From D towards DQG, one inequality at a time: quartet ReO, (9e, 8o)

The bond length is set to 1.70 Å. H is the Coulomb Hamiltonian of 9 electrons in the 8 natural orbitals of a ⁴B₁ CASSCF/def2-SVP (core potential on Re) solution, with 7 inner orbitals (5 a₁, 1 b₁, 1 b₂) kept full. This finite model is defined by its integrals in double precision, and its lower bounds say nothing about the continuum.

Orbitals (C2v labels; main atomic weights):
1 (b₂): π; O 2p 77%, Re 5d 22%
2 (a₁): σ; O 2p 70%, Re 5d 27%
3 (b₁): π; O 2p 68%, Re 5d 31%
4 (b₂): π*; Re 5d 76%, O 2p 22%
5 (a₁), 6 (a₂): Re 5dδ
7 (b₁): π*; Re 5d 65%, O 2p 31%
8 (a₁): σ*; Re 5d 45%, O 2p 23%, non-valence 11%

The determinant Φ with occupations |22211100⟩ and unpaired spins up lies at −152.2167 hartree. E is H's lowest quartet eigenvalue, in millihartree (mEh) from there, and −E will be called the correlation energy. Starting from the D lower bound, how much does each short violated inequality of type Q or G buy?

Energy bounds are rounded outwards (lower ones down, upper ones up). The gaps and percentages that follow come from the printed numbers.

⟨H⟩ is linear in the one- and two-electron density matrices (the moments), so its minimum under conditions that every state obeys is a lower bound, here certified in interval arithmetic. The minimizing moments are called the optimum. With annihilators a, occupations n = a†a and their total N, ⟨B†B⟩ ≥ 0 for any linear combination B of monomials aa (D), a†a† (Q) or a†a (G). The moments are averaged over the quartet (Ψ's below, too), and obey the sum rules ⟨S²⟩ = 15/4 and ⟨X(N − 9)⟩ = 0 for X = 1 or a†a.

Full CI (336 ⁴B₁ functions) gives a state Ψ with the leading weights |22211100⟩ 0.908, |22011120⟩ 0.023, |21111111⟩ 0.021, |12121110⟩ 0.012, |20211102⟩ 0.0094, |22111110⟩ 0.0093 and occupations 1.975, 1.944, 1.902, 1.023, 1.000, 1.000, 0.099, 0.057. Ψ proves E ≤ −125.46 and is numerically exact, so a lower bound's gap to that is its own slack. D gives E ≥ −5286.3, a gap of 4114% of the correlation energy, and DQG gives E ≥ −144.48 (15%, in 0.2 s). Each step below finds a few monomials that expose a violation in the last optimum, imposes the condition on all their combinations (a small block of its matrix), and minimizes again. Progress is given as a share of the way from D to DQG. Moments are uncertified, and those of the D optimum include the occupations 0.097, 3.074, 0.271, 0.292, 0.000, 4.111, 0.118, 1.038.

Step 1. The optimum violates G on orbitals 2 [σ] and 6 [Re 5dδ]. For B = a†₆↑a₂↓, B†B = n₂↓(1−n₆↑) = n₂↓ − n₂↓n₆↑ has the mean 0.486 in Ψ, but −4.744 in that optimum. Then E ≥ −5263.5, up by 22.8, and 0.4% of the way.

Step 2. The optimum violates G on orbitals 2 [σ] and 5 [Re 5dδ]. For B = a†₂↑a₅↓, B†B = (1−n₂↑)n₅↓ = n₅↓ − n₂↑n₅↓ has the mean 0.014 in Ψ, but −3.882 in that optimum. Then E ≥ −5203.5, up by 60.0, and 1.6% of the way.

Step 3. The optimum violates G on orbitals 3 [π] and 5 [Re 5dδ]. For B = a†₅↑a₃↓, B†B = n₃↓(1−n₅↑) = n₃↓ − n₃↓n₅↑ has the mean 0.474 in Ψ, but −3.245 in that optimum. Then E ≥ −5175.3, up by 28.2, and 2.2% of the way.

Step 4. The optimum violates G on orbitals 3 [π] and 6 [Re 5dδ]. For B = a†₆↑a₃↓, B†B = n₃↓(1−n₆↑) = n₃↓ − n₃↓n₆↑ has the mean 0.474 in Ψ, but −2.502 in that optimum. Then E ≥ −5168.4, up by 6.9, and 2.3% of the way.

Step 5. The optimum violates G on orbitals 3 [π] and 4 [π*]. For B = a†₃↑a₄↓, B†B = (1−n₃↑)n₄↓ = n₄↓ − n₃↑n₄↓ has the mean 0.028 in Ψ, but −1.678 in that optimum. Then E ≥ −5132.1, up by 36.3, and 3.0% of the way.

Step 6. The optimum violates G on orbitals 2 [σ] and 4 [π*]. For B = a†₂↑a₄↓, B†B = (1−n₂↑)n₄↓ = n₄↓ − n₂↑n₄↓ has the mean 0.017 in Ψ, but −1.621 in that optimum. Then E ≥ −5080.3, up by 51.8, and 4.0% of the way.

Step 7. The optimum violates G on orbitals 2 [σ] and 4 [π*]. For B = a†₄↑a₂↑, B†B = n₂↑(1−n₄↑) = n₂↑ − n₂↑n₄↑ has the mean 0.477 in Ψ, but −1.404 in that optimum. Then E ≥ −5064.0, up by 16.3, and 4.3% of the way.

Step 8. The optimum violates G on orbitals 3 [π] and 4 [π*]. For B = a†₄↑a₃↑, B†B = n₃↑(1−n₄↑) = n₃↑ − n₃↑n₄↑ has the mean 0.469 in Ψ, but −1.154 in that optimum. Then E ≥ −5056.2, up by 7.8, and 4.5% of the way.

Step 9. The optimum violates G on orbitals 3 [π] and 5 [Re 5dδ]. For B = a†₃↑a₅↑, B†B = (1−n₃↑)n₅↑ = n₅↑ − n₃↑n₅↑ has the mean 0.026 in Ψ, but −0.892 in that optimum. Then E ≥ −5048.5, up by 7.7, and 4.6% of the way.

Step 10. The optimum violates G on orbitals 2 [σ] and 5 [Re 5dδ]. For B = a†₅↑a₂↑, B†B = n₂↑(1−n₅↑) = n₂↑ − n₂↑n₅↑ has the mean 0.486 in Ψ, but −0.883 in that optimum. Then E ≥ −5041.5, up by 7.0, and 4.8% of the way.

Some later steps, taken in the same way:
step | type | the block's lowest eigenvalue | E ≥ | of the way | gap over −E
15 | G | −0.78 | −4940.3 | 6.7% | 3838%
20 | G | −0.68 | −4812.3 | 9.2% | 3736%
30 | Q | −0.48 | −4573.1 | 14% | 3545%
40 | G | −0.46 | −4349.7 | 18% | 3367%

At step 10, withdrawing the block of step 1, 2, 3, 4, 5, 6, 7, 8, 9 or 10 would cost 229.6, 193.1, 125.2, 109.1, 102.8, 84.4, 33.7, 22.5, 13.9 or 7.0 mEh. After step 40, the whole matrices still have an eigenvalue of −0.62 in Q and −4.3 in G.